A ground-state bootstrap for a spin-½ chain with XIZ, ZIX, XXZ, ZXX and XX terms

Each site n ∈ ℤ has a spin ½, with Pauli matrices Xₙ, Yₙ, Zₙ, and

H = Σₙ [XₙZₙ₊₂ + ZₙXₙ₊₂ + 0.5 (XₙXₙ₊₁Zₙ₊₂ + ZₙXₙ₊₁Xₙ₊₂) + 2 XₙXₙ₊₁].

Without a trial state, bound ⟨XₙZₙ₊₂⟩ and the energy per site, e, in every translation-invariant ground state.

Bounds are rounded outwards (lower ones down, upper ones up). Widths and percentages come from the printed bounds.

A ground state is stationary and no local operator A can lower its energy, so ⟨[H, A]⟩ = 0 and ⟨A†[H, A]⟩ ≥ 0. Here

[H, Xₙ] = 2i(Xₙ₋₂Yₙ + YₙXₙ₊₂ + 0.5Xₙ₋₂Xₙ₋₁Yₙ + 0.5YₙXₙ₊₁Xₙ₊₂),
[H, Yₙ] = 2i(2Xₙ₋₁Zₙ + 2ZₙXₙ₊₁ − Xₙ₋₂Xₙ + Zₙ₋₂Zₙ − XₙXₙ₊₂ + ZₙZₙ₊₂ − 0.5Xₙ₋₂Xₙ₋₁Xₙ + 0.5Zₙ₋₂Xₙ₋₁Zₙ + 0.5Xₙ₋₁ZₙZₙ₊₁ + 0.5Zₙ₋₁ZₙXₙ₊₁ − 0.5XₙXₙ₊₁Xₙ₊₂ + 0.5ZₙXₙ₊₁Zₙ₊₂),
[H, Zₙ] = 2i(−2Xₙ₋₁Yₙ − 2YₙXₙ₊₁ − Zₙ₋₂Yₙ − YₙZₙ₊₂ − 0.5Zₙ₋₂Xₙ₋₁Yₙ − 0.5Xₙ₋₁YₙZₙ₊₁ − 0.5Zₙ₋₁YₙXₙ₊₁ − 0.5YₙXₙ₊₁Zₙ₊₂).

A semidefinite program over locally translation-invariant density matrices on four spins gives only ⟨XₙZₙ₊₂⟩ ≤ 1. Each line adds one equation, or the real part of one inequality, rescaled and with its strings translated to the origin. It was picked for its gain and brevity, from up to 12 violated ones tried at that step. Its value at the previous optimum and the program's new bound follow.
- A = Z₂ + 2iX₁Y₂: ⟨4Z₁ + 20X₁X₂ + 4Z₁X₂ + 8X₁X₃ + 13X₁Z₃ + 13Z₁X₃ + 4X₁Z₄ + 9X₁X₂Z₃ + 5Z₁X₂X₃ + 2X₁X₃Z₄⟩ ≤ −8 (was 13.00), and now ⟨XₙZₙ₊₂⟩ ≤ 0.803.
- A = X₁ − X₂ − X₁X₂: ⟨5X₁Z₃ + 3Z₁X₃ + 4X₁X₂Z₃ + 2X₁Z₂X₄ − 2X₁Z₃X₄ − X₁X₂Z₃X₄ + X₁Z₂X₃X₄⟩ ≤ 0 (was 1.84), and now ⟨XₙZₙ₊₂⟩ ≤ 0.727.
- A = Z₂ + iX₁Y₂: ⟨2Z₁ + 8X₁X₂ + 2Z₁X₂ + 4X₁X₃ + 4X₁Z₃ + 4Z₁X₃ + 2X₁Z₄ + 3X₁X₂Z₃ + 2Z₁X₂X₃ + X₁X₃Z₄⟩ ≤ −4 (was −2.93), and now ⟨XₙZₙ₊₂⟩ ≤ 0.624.
- A = Y₁: ⟨4X₁Z₂ + 4Z₁X₂ − 4X₁X₃ + 4Z₁Z₃ − 2X₁X₂X₃ + X₁Z₂Z₃ + 2Z₁X₂Z₃ + Z₁Z₂X₃⟩ = 0 (was 0.71), and now ⟨XₙZₙ₊₂⟩ ≤ 0.611.

Starting afresh from e ≤ 2.966:
- A = Y₁Y₂: ⟨4X₁X₂ + 4X₁Z₃ + 4Z₁X₃ + X₁X₂Z₃ + Z₁X₂X₃⟩ ≤ 0 (was 8.36), and now e ≤ 0.976.
- A = 3Z₂ + iX₁Y₂: ⟨6Z₁ + 40X₁X₂ + 6Z₁X₂ + 12X₁X₃ + 12X₁Z₃ + 12Z₁X₃ + 6X₁Z₄ + 11X₁X₂Z₃ + 10Z₁X₂X₃ + 3X₁X₃Z₄⟩ ≤ −12 (was 35.96), and now e ≤ 0.114.
- A = Y₁X₂ + 2Y₁Z₂: ⟨20X₁X₂ + 4X₁Z₂ − 4Z₁X₂ − 4X₁X₃ + 15X₁Z₃ + 15Z₁X₃ − 4Z₁Z₃ + 7X₁X₂Z₃ + X₁Z₂Z₃ + 4Z₁X₂X₃ + Z₁Z₂X₃⟩ ≤ 0 (was 9.57), and now e ≤ 0.016.
The short conditions tried left ⟨XₙZₙ₊₂⟩ ≥ −1 almost or wholly unchanged.

The state may be averaged over complex conjugation and over the Pauli strings that commute with H, which settles many equations. With the remaining ones that fit the window (for single strings A within it), and the inequalities of all A on k adjacent spins, the bounds are as follows. Widths are those of e, relative to the estimate |e| ≈ 2.5223 from the trial state below.

spins | k | equations | ⟨XₙZₙ₊₂⟩ | e | width / |e| | time
3 | 1 | 1 | −1 to 1 | −2.940 to 0.352 | 131% | 0.07 s
4 | 2 | 5 | −0.914 to 0.385 | −2.734 to −0.521 | 88% | 0.2 s
5 | 3 | 22 | −0.506 to −0.025 | −2.5327 to −1.400 | 45% | 2 s
6 | 3 | 92 | −0.442 to −0.075 | −2.526 to −1.498 | 41% | 31 s

A matrix-product state of bond dimension 32 has ⟨XₙZₙ₊₂⟩ = −0.3840 and proves e ≤ −2.5223. On five spins:

conditions | ⟨XₙZₙ₊₂⟩
equations only | −0.636 to 0.637
equations, k = 1 | −0.636 to 0.532
equations, k = 2 | −0.622 to 0.288
equations, k = 3 | −0.506 to −0.025
e ≤ −2.5223 only | −0.463 to −0.339
equations, k = 3, e ≤ −2.5223 | −0.417 to −0.377

The interval from commutators, of width 0.481, is 3.9 times wider than the one from the trial energy, of width 0.124. On five spins positivity alone gives e ≥ −2.5343, and commutators raise that to −2.5327, closing about 13% of its gap to −2.5223. Without a trial state, the best bounds are −0.442 ≤ ⟨XₙZₙ₊₂⟩ ≤ −0.075 and −2.526 ≤ e ≤ −1.498. They come from the first table's row for six spins. The programs' certificates are not printed.